Casimir bounds for a Heisenberg magnet on an infinite decorated chain of five sites per cell

Site i has spin sᵢ and spin vector Sᵢ (ħ = 1). H is the sum of h over all shifts of the site numbers by multiples of 5. Enclose the ground-state energy per cell, e₀, for
  (a) h = S₁·S₃ + S₁·S₅ + S₂·S₄ + S₂·S₅ + 2S₃·S₈ + 2S₄·S₈ + 2S₄·S₁₀ + S₅·S₇ + 3S₅·S₉, with spin 5/2 on sites 1 and 4; 1/2 on sites 2, 3 and 5
  (b) h = 3S₁·S₃ + S₁·S₅ + 3S₂·S₄ + 3S₂·S₅ + S₃·S₈ + 3S₄·S₈ + 4S₄·S₁₀ + 3S₅·S₇ + 3S₅·S₉, with spin 1/2 on sites 1, 2, 3 and 5; 5/2 on site 4

Bounds are rounded outwards (lower ones down, upper ones up). Percentages come from the rounded numbers as printed.

(a) Giving each term its own lowest eigenvalue, e₀ ≥ −41/2. Larger blocks can do better, and the addition of angular momenta solves some of them. Translates of a term count as the same term.

If the spins of two groups of sites add up to p ≥ q, the scalar product of their spin vectors is at least −q(p + 1). Allowing stars (a site with some of its neighbours), write h as the sum of the left sides in
  S₈·(S₃ + S₄ + S₆ + S₁₃) ≥ −(1/2)·7 = −7/2
  S₉·(S₅ + S₇ + S₁₃) ≥ −(3/2)·(7/2) = −21/4
  S₁₀·(S₄ + S₁₄) ≥ −(1/2)·6 = −3
  S₁₀·(S₄ + S₆ + S₇ + S₁₂ + S₁₄) ≥ −(1/2)·(19/2) = −19/4
The shared terms add up: 1·2 = 2 for S₃·S₈; 1 + 1 = 2 for S₄·S₈, S₄·S₁₀; 1 + 1 + 1 = 3 for S₅·S₉. So e₀ ≥ −33/2 = −16.5.

Over all pairs of a group with total spin S, Σ Sᵢ·Sⱼ = [S(S+1) − Σ sᵢ(sᵢ+1)]/2. Allowing fully connected groups, write h as the sum of the left sides in
  S₈·S₄ ≥ −(1/2)·(7/2) = −7/4
  S₈·(S₃ + S₄ + S₆ + S₁₃) ≥ −7/2
  S₁₀·(S₄ + S₁₄) ≥ −3
  S₁₀·(S₄ + S₆ + S₇ + S₁₄) ≥ −(1/2)·9 = −9/2
  S₅·S₇ + S₅·S₉ + S₇·S₉ ≥ (15/4 − 2·(3/4) − 35/4)/2 = −13/4
Here 1 + 1 = 2 for S₄·S₈, S₄·S₁₀; 1·2 = 2 for S₃·S₈; 1 + 1 + 1 = 3 for S₅·S₉. So e₀ ≥ −16. Allowing bipartite blocks (two groups with every bond between them) gains nothing.

For an upper bound, take the state, repeated every ten sites, with
  S₄ + S₆ (spin 5) and S₈ coupled to spin 9/2 up, with scalar product −3 and ⟨S₄ᶻ⟩ = ⟨S₆ᶻ⟩ = 27/11, ⟨S₈ᶻ⟩ = −9/22
  S₉ + S₁₁ (spin 5) and S₇ + S₁₃ (spin 1) coupled to spin 4 down, with scalar product −6 and ⟨S₇ᶻ⟩ = ⟨S₁₃ᶻ⟩ = 2/5, ⟨S₉ᶻ⟩ = ⟨S₁₁ᶻ⟩ = −12/5
  S₁₀ᶻ = S₂ᶻ = −1/2, S₅ᶻ = 1/2
In a group of sites at its largest spin p, Sᵢ acts as sᵢ/p times the group's spin, and an inner bond gives sᵢsⱼ. The moments follow from a rule: if spins p and q are coupled to total spin S with Sᶻ = S, the first has the mean z component [S(S+1) + p(p+1) − q(q+1)]/(2S + 2). A bond between separate factors of the state gives ⟨Sᵢᶻ⟩⟨Sⱼᶻ⟩. Two cells give e₀ ≤ [−3/2 + (−12/5)·(1/2) + (−1/2)·(27/11) + (−1/2)·(1/2) + 2·(2/5)·(−9/22) + 2·(−3/2) + 2·(27/11)·(−1/2) + (1/2)·(2/5) + 3·(1/2)·(−12/5) − 3/2 + (27/11)·(−1/2) − 3/2 + (2/5)·(−1/2) + 2·(−9/22)·(2/5) + 2·(−3/2) + 2·(−12/5)·(1/2) + (−1/2)·(−1/2) + 3·(−1/2)·(27/11)]/2 = −741/55 ≤ −13.4727.

Hence −16 ≤ e₀ ≤ −13.4727, a gap of 19% of the trial energy's depth below the spectrum's mean (at 0).

(b) Term by term, e₀ ≥ −31.

Allowing stars, write h as the sum of the left sides in
  2S₂·S₄ ≥ −2·(1/2)·(7/2) = −7/2
  (5/2)S₈·(S₄ + S₆) ≥ −(5/2)·(1/2)·4 = −5
  (1/2)S₈·(S₃ + S₄ + S₆ + S₁₃) ≥ −(1/2)·(1/2)·5 = −5/4
  S₄·(S₂ + S₁₀) ≥ −1·(7/2) = −7/2
  2S₁₀·(S₄ + S₇ + S₁₂ + S₁₄) ≥ −2·(1/2)·7 = −7
  S₁₀·(S₄ + S₆ + S₇ + S₁₂ + S₁₄) ≥ −(1/2)·(15/2) = −15/4
Here 2 + 1 = 3 for S₂·S₄, S₂·S₅, S₅·S₇, S₅·S₉; 5/2 + 1/2 = 3 for S₄·S₈, S₁·S₃; (1/2)·2 = 1 for S₃·S₈; 1 + 2 + 1 = 4 for S₄·S₁₀. So e₀ ≥ −24. Allowing fully connected groups gains nothing. Allowing bipartite blocks gains nothing.

For an upper bound, take the state, repeated every ten sites, with
  S₄ + S₆ (spin 3) and S₂ + S₈ + S₁₀ (spin 3/2) coupled to spin 3/2 down, with scalar product −6 and ⟨S₂ᶻ⟩ = ⟨S₈ᶻ⟩ = ⟨S₁₀ᶻ⟩ = 3/10, ⟨S₄ᶻ⟩ = −2, ⟨S₆ᶻ⟩ = −2/5
  S₉ + S₁₁ (spin 3) and S₇ + S₁₃ + S₁₅ (spin 3/2) coupled to spin 3/2 up, with scalar product −6 and ⟨S₇ᶻ⟩ = ⟨S₁₃ᶻ⟩ = ⟨S₁₅ᶻ⟩ = −3/10, ⟨S₉ᶻ⟩ = 2, ⟨S₁₁ᶻ⟩ = 2/5
Two cells give e₀ ≤ [3·(−1/3) − 1/3 + 3·(−5/3) + 3·(3/10)·(−3/10) + (−3/10)·(3/10) + 3·(−5/3) + 4·(−5/3) + 3·(−3/10)·(−3/10) + 3·(−3/10)·2 + 3·(−1/3) − 1/3 + 3·(−5/3) + 3·(−3/10)·(3/10) + (3/10)·(−3/10) + 3·(−5/3) + 4·(−5/3) + 3·(3/10)·(3/10) + 3·(3/10)·(−2)]/2 = −19.89.

Hence −24 ≤ e₀ ≤ −19.89, a gap of 21% of the trial energy's depth below the spectrum's mean (at 0).